Laser alignment of dibromoketene at 30 GW/cm²

Treat dibromoketene (SMILES O=C=C(Br)Br) as a rigid rotor with polarizabilities 12.09, 12.46 and 7.26 Å³ along its principal axes of inertia a, b and c (B3LYP/def2-SVPD), in a linearly polarized, nonresonant laser. With no angular momentum about the polarization, a state is a function of the polarization's direction n = (x, y, z) in that frame. In GHz, with L = −i n×∇ on the unit sphere, rounded rotational constants, a coupling of 0.3163 per Å³·GW/cm² and an isotropic shift dropped,

H = 2.37 L_x² + 1.17 L_y² + 0.784 L_z² − 45.8x² − 49.3y².

Ignoring nuclear spin, bound the ground level E, the distance δ to the lowest level that is odd under n → −n, and the alignment ⟨y²⟩. All claims are about this model, not about experiment.

Bounds, including derived ones, are rounded outwards (lower ones down, upper ones up). Percentages come from the printed numbers.

Write X = x², Y = y² and Z = z², so that X + Y + Z = 1. Since ‖(iL_x − w·yz)ψ‖² ≥ 0, L_x² ≥ w(Z − Y) − w²YZ for any real w, and cyclically for the other axes. The choices w = (−3.77, 4.95, 0.52) give

2.37 L_x² ≥ −8.9349(Z − Y) − 33.684573YZ,
1.17 L_y² ≥ 5.7915(X − Z) − 28.667925ZX,
0.784 L_z² ≥ 0.40768(Y − X) − 0.2119936XY,

so H ≥ U ≈ −40.4162X − 39.9574Y − 14.7264Z − 33.6846YZ − 28.6679ZX − 0.212XY. A quadratic on a triangle is lowest at a corner, or at a stationary point of an edge or of the inside. The corners give −40.4162, −39.9574 and −14.7264, and the stationary points −40.4878 at (0, 0.875, 0.125), −40.4935 at (0.948, 0, 0.052) and −40.4937 at (0.806, 0.131, 0.063). Hence E ≥ −40.494, where the potential alone gives −49.3.

The table shows what each square is worth, with the other w's optimized again. If the w's add to zero, U is the local energy of the exponential of a quadratic form, as in Barta's method. Slack is the distance to the best upper bound below, −39.8085046, relative to the zero-point energy 9.49.

choice | bound | slack
all three free | −40.494 | 7.2%
sum zero: (−3.88, 4.08, −0.2) | −40.88 | 11%
without 2.37 L_x² | −46.69 | 73%
without 1.17 L_y² | −43.80 | 42%
without 0.784 L_z² | −40.759 | 10%

From above, |y|³ has ⟨y²⟩ = 7/9 and energy 3.154·9/5 − 49.3·7/9 − 45.8/9, so E ≤ −37.756, too high by 22% of the zero-point energy. To converge, keep the spherical harmonics of one parity up to degree J (Ritz's upper bound), and among the rest replace the potential by −49.3. That lowers H and leaves only degree J + 2 coupled, while higher degrees lie above 0.784(J + 4)(J + 5) − 49.3.

J (even, odd) | E | odd level | δ | time
0, 1 | [−50, −31] | [−44.3, −35.5] | [−14, 15] | 10 ms
2, 3 | [−40.8, −39.1] | [−39.10, −38.66] | [0.0, 2.2] | 10 ms
4, 5 | [−39.822, −39.783] | [−38.8939, −38.8852] | [0.889, 0.937] | 20 ms
6, 7 | [−39.80862, −39.80813] | [−38.891382, −38.891298] | [0.91674, 0.91733] | 20 ms
8, 9 | [−39.8085076, −39.8085046] | [−38.89136544, −38.89136502] | [0.917139, 0.917143] | 30 ms

This passes the three squares at J = 4. Without the laser δ would be 1.954, so it is now 0.47 of that. E is concave in the coefficient 49.3 of −y², with slope −⟨y²⟩. It is at least −39.597 at 48.8 and −40.034 at 49.8, and at most −39.808 midway. So (−39.597 + 39.808)/0.5 ≤ ⟨y²⟩ ≤ (−39.808 + 40.034)/0.5, and the b axis of dibromoketene has 0.422 ≤ ⟨y²⟩ ≤ 0.452. The last Ritz state has means (0.467, 0.436, 0.097) for (X, Y, Z), uncertified.

Gaps and ratios use the printed bounds unless stated. Intermediate decimals and uncertified values are each rounded from full precision.